The monomer–dimer gas on a three-dimensional net with coordination 3, 4 and 5

The infinite net has sites A to E in each cell (r₁,r₂,r₃). The bonds are A–C, A–C(−1,0,0), A–D, A–D(−1,0,0), A–D(0,0,−1), B–D(0,−1,0), B–E, B–E(−1,0,0), B–E(0,0,−1), C–E and their translates, where a bare letter means cell 0. Dimers cover bonds, no two sharing a site, with activity z = 1. Bound the pressure p = lim (ln Z)/N per site.

Bounds are rounded outwards (lower ones down, upper ones up). Gaps and percentages come from the printed numbers.

By Heilmann–Lieb the matching polynomial's roots are real, with squares x ≤ 4(5 − 1) = 16. So p is the mean of g(x) = ½ ln(1 + x), whose derivatives alternate in sign. By Godsil, ⟨xᵏ⟩ counts closed walks of length 2k on the tree of self-avoiding paths.

From A, the paths of 1, 2, … steps number 5, 13, 47, 123, 404, and the closed walks of 2, 4, … steps 5, 5² + 2×2 + 3×3 = 38, 5³ + 2×5×13 + 2×2² + 3×3² + 47 = 337, then 3236 and 32589.
From B, the paths of 1, 2, … steps number 4, 12, 36, 108, 340, and the closed walks of 2, 4, … steps 4, 4² + 4×3 = 28, 4³ + 2×4×12 + 4×3² + 36 = 232, then 2098 and 20054.
From C, the paths of 1, 2, … steps number 3, 11, 31, 105, 290, and the closed walks of 2, 4, … steps 3, 3² + 2×4 + 3 = 20, 3³ + 2×3×11 + 2×4² + 3² + 31 = 165, then 1510 and 14695.
From D, the paths of 1, 2, … steps number 4, 15, 39, 130, 358, and the closed walks of 2, 4, … steps 4, 4² + 3×4 + 3 = 31, 4³ + 2×4×15 + 3×4² + 3² + 39 = 280, then 2717 and 27524.
From E, the paths of 1, 2, … steps number 4, 11, 35, 106, 324, and the closed walks of 2, 4, … steps 4, 4² + 3×3 + 2 = 27, 4³ + 2×4×11 + 3×3² + 2² + 35 = 218, then 1935 and 18238.
With one ring of 4 bonds per cell, the mean first departs from that on the tree of all non-reversing paths at k = 4: 11504/5 − 8×1/5 = 11496/5.

For k = 0, 1, …, the moments mₖ = ⟨xᵏ⟩ begin 1, 4, 144/5, 1232/5, 11496/5, 22620, 1153188/5, 2412988. The means of (16 − x)xᵏ begin 12, 176/5, 1072/5, 8216/5, 70836/5, 656412/5.

A Gauss, Radau or Lobatto rule replaces the spectrum by a few weighted nodes with the same moments up to order K, fixing none, one or both ends of x's range as nodes. The others are the roots of a polynomial that is orthogonal under the weight which vanishes at those ends. The rule integrates a Hermite interpolant of g, whose remainder has one sign, so rules with a node at 0 give lower bounds and the others upper bounds.
K = 1: Lobatto gives (3/4) g(0) + (1/4) g(16), so p ≥ 0.354.
   Gauss gives g(4), so p ≤ 0.805.
K = 2: Radau gives (4/9) g(0) + (5/9) g(36/5), so p ≥ 0.584.
   Radau gives (45/49) g(44/15) + (4/49) g(16) ≈ 0.629 + 0.116, so p ≤ 0.745.
K = 3: Lobatto gives (521/1340) g(0) + 0.5832 g(67/11) + (61/2180) g(16) ≈ 0 + 0.5712 + 0.0396, so p ≥ 0.610.
   Gauss, from the roots of 20x² − 205x + 244, gives 0.6500 g(1.375) + 0.3500 g(8.875) ≈ 0.281 + 0.401, so p ≤ 0.682.
K = 4: Radau, from the roots of 122x² − 1641x + 4300, gives 0.2906 g(0) + 0.4767 g(3.565) + 0.2327 g(9.885) ≈ 0 + 0.3619 + 0.2778, so p ≥ 0.639.
   Radau, from the roots of 1042x² − 9509x + 9276, gives 0.5932 g(1.111) + 0.39673 g(8.0150) + 0.01009 g(16) ≈ 0.2216 + 0.4362 + 0.0143, so p ≤ 0.673.
K = 5: Lobatto, from the roots of 4638x² − 57181x + 131774, gives 0.2670 g(0) + 0.4541 g(3.068) + 0.2753 g(9.261) + 0.003570 g(16) ≈ 0 + 0.3186 + 0.3205 + 0.0051, so p ≥ 0.644.
   Gauss, from the roots of 1562x³ − 25741x² + 103545x − 57716, gives 0.46627 g(0.6620) + 0.36898 g(5.315) + 0.16475 g(10.50) ≈ 0.1184 + 0.3400 + 0.2012, so p ≤ 0.660.
K = 6: Radau, from the roots of 115432x³ − 2262318x² + 12495021x − 16955676, gives 0.2175 g(0) + 0.3728 g(2.019) + 0.28817 g(6.6663) + 0.12153 g(10.913) ≈ 0 + 0.20596 + 0.29348 + 0.15055, so p ≥ 0.6499.
   Radau, from the roots of 2814520x³ − 43306698x² + 158510951x − 76620724, gives 0.43565 g(0.56838) + 0.36468 g(4.7634) + 0.19840 g(10.055) + 0.0012711 g(16) ≈ 0.0980 + 0.3194 + 0.2384 + 0.0018, so p ≤ 0.6576.

Gaps are relative to the last row's midpoint, p ≈ 0.653, and some odd K are skipped.
K | p ≥ | p ≤ | gap/p
6 | 0.6499 | 0.6576 | 1.2%
7 | 0.6509 | 0.6548 | 0.60%
8 | 0.6523 | 0.6543 | 0.31%
10 | 0.65295 | 0.65346 | 0.078%
12 | 0.65311 | 0.65325 | 0.021%
14 | 0.653154 | 0.653194 | 0.0061%
15 | 0.653159 | 0.653180 | 0.0032%
These rules and 15 exact moments took 5 s. The Mayer series begins 2 − 36/5 + 616/15 − 1437/5 ≈ −251.5, with growing terms. Over a range of z, K = 8 gives:
z | p ≥ | p ≤
1/4 | 0.297511 | 0.297528
1/2 | 0.45519 | 0.45545
1 | 0.6523 | 0.6543
2 | 0.8820 | 0.8906
4 | 1.135 | 1.161
10 | 1.491 | 1.558

The covered share of the sites is ρ = ⟨zx/(1 + zx)⟩. Its derivatives in x alternate too, and the rules without the top node are Padé approximants. These are the first few.
ρ ≤ 4z/(1 + 4z) = 0.8000
ρ ≥ 20z/(5 + 36z) ≥ 0.4878
ρ ≤ (80z + 244z²)/(20 + 205z + 244z²) ≤ 0.6909
ρ ≥ (2440z + 15252z²)/(610 + 8205z + 21500z²) ≥ 0.5836
ρ ≤ (31240z + 289892z² + 288580z³)/(7810 + 128705z + 517725z² + 288580z³) ≤ 0.6467
K = 15 gives 0.62414 ≤ ρ ≤ 0.62433. The Bethe approximation, which ignores rings, gives p ≈ 0.65294, and that lies 0.034% of p below the lower bound.